Electron capture from C⁵⁺ (n = 3) into Na¹⁰⁺ (n = 5)

An electron in ℝ³ has H = −½Δ − 11/r_A − 6/r_B in atomic units, with A and B fixed R apart. In ξ = (r_A+r_B)/R and η = (r_B−r_A)/R, the level 7iσ of NaC¹⁶⁺ has axial angular momentum m = 0, no node in ξ and 6 nodes in η, and 8kσ has one more in η (the names are those of the united atom). How close do their energies E come for 9 ≤ R ≤ 14?

Bounds are rounded outwards (lower ones down, upper ones up). Percentages and the tables' bounds on the gap come from the printed numbers.

A's n = 5 parabolic state with n₁ = 0, n₂ = 4 has E ≈ −121/50 − 6/R − 180/(11R²) − 5400/(121R³), and B's n = 3 state with n₂ = 2 has E ≈ −2 − 11/R − 33/(2R²) − 22/R³. To order 1/R these uncertified curves meet at 5/(21/50) = 11.9, and with all their terms at 11.5. Their combinations have 4 + 2 = 6 or 7 nodes in η.

With E = −2p²/R², 2r_Ar_B(H−E) is the sum of X = −∂(ξ²−1)∂ + p²(ξ²−1) − 17Rξ on ξ > 1 and Y = −∂(1−η²)∂ + p²(1−η²) − 5Rη on |η| < 1. Both levels use X's lowest eigenvalue α, with Y's seventh or eighth β. Those never coincide, so 7iσ and 8kσ can't cross. As α + β grows with p and vanishes at a level, the level is above a trial energy exactly when α + β > 0 there. On Laguerre and Legendre series, X and Y are diagonal plus a sum of squares. Dropping the squares beyond a cut gives exact floors under α and β, and zeroing the coefficients beyond it gives ceilings.
At R = 11.4 and p = 14.24, 7iσ has α ≤ −171.83 and β ≤ 171.77, so α + β ≤ −0.06, and 8kσ has α ≥ −171.9 and β ≥ 172.0, so α + β ≥ 0.1. In Y, 202.8(1−η²) − 57.00η crests at η = −0.14 with the value 206.8, 35.0 above 7iσ's β ≈ 171.8, so the electron has to tunnel from B to A.

At 11.4, cuts at N Laguerre and L Legendre terms give:
N | L | 7iσ | 8kσ | apart by at least | time
2 | 13 | [−6.14, −3.10] | [−4.59, −2.86] | overlap | 20 ms
2 | 15 | [−3.32, −3.11] | [−3.15, −3.03] | overlap | 20 ms
2 | 17 | [−3.201, −3.118] | [−3.137, −3.103] | overlap | 20 ms
3 | 19 | [−3.1267, −3.1218] | [−3.1172, −3.1152] | 0.0046 | 20 ms
3 | 21 | [−3.12264, −3.12240] | [−3.11592, −3.11573] | 0.00648 | 20 ms
4 | 24 | [−3.12244, −3.12243] | [−3.11576, −3.11575] | 0.00667 | 20 ms

From 9 to 14 the two trade places. The last column has each one's probability (uncertified) of being on B's side of the crest in Y's potential.
R | 7iσ | 8kσ | gap ≤ | on B
9 | [−3.52, −3.51] | [−3.39, −3.38] | 0.14 | 0.81, 0.20
11 | [−3.169, −3.168] | [−3.154, −3.153] | 0.016 | 0.86, 0.14
11.2 | [−3.1444, −3.1443] | [−3.1349, −3.1348] | 0.0096 | 0.74, 0.26
11.4 | [−3.122431, −3.122430] | [−3.115758, −3.115757] | 0.00668 | 0.36, 0.64
11.6 | [−3.1043, −3.1042] | [−3.0949, −3.0948] | 0.0095 | 0.07, 0.93
12 | [−3.074, −3.073] | [−3.053, −3.052] | 0.022 | 0.01, 0.99
14 | [−2.955, −2.954] | [−2.883, −2.882] | 0.073 | <0.01, >0.99

A table says nothing between its rows, but the product RE falls as R grows, by the virial theorem. So on a stretch [x, y] the gap is at least (y × 8kσ's floor at y − x × 7iσ's ceiling at x)/y. For instance,
on [13.67, 14], (13.67×2.971 − 14×2.883)/14 ≥ 0.0179;
on [13.38, 13.67], (13.38×2.986 − 13.67×2.907)/13.67 ≥ 0.0156;
on [13.13, 13.38], (13.13×3 − 13.38×2.929)/13.38 ≥ 0.0149;
on [11.411, 11.423], (11.411×3.1213 − 11.423×3.1135)/11.423 ≥ 0.00452;
on [11.399, 11.411], (11.399×3.1225 − 11.411×3.1147)/11.411 ≥ 0.00451;
on [11.387, 11.399], (11.387×3.1237 − 11.399×3.1159)/11.399 ≥ 0.00451;
on [9.11, 9.51], (9.11×3.486 − 9.51×3.316)/9.51 ≥ 0.0233;
on [9, 9.11], (9×3.51 − 9.11×3.37)/9.11 ≥ 0.0976.
64 stretches prove a gap of at least 0.00400, 122 stretches (2.9 s) prove 0.00610, and 240 stretches (6.2 s) prove 0.00655. So the least gap is in [0.00655, 0.00668], which fixes it to 2.0%; its top end is 0.33% of C⁵⁺'s n = 3 binding energy.

The slopes of the two series differ by 5/R² + 0.273/R³ − 67.9/R⁴ = 0.0346 at R = 11.4. With that, Landau–Zener theory (no bound) gives even odds of capture in one passage at the radial speed π(0.00668)²/(2 ln 2 × 0.0346) = 0.0029.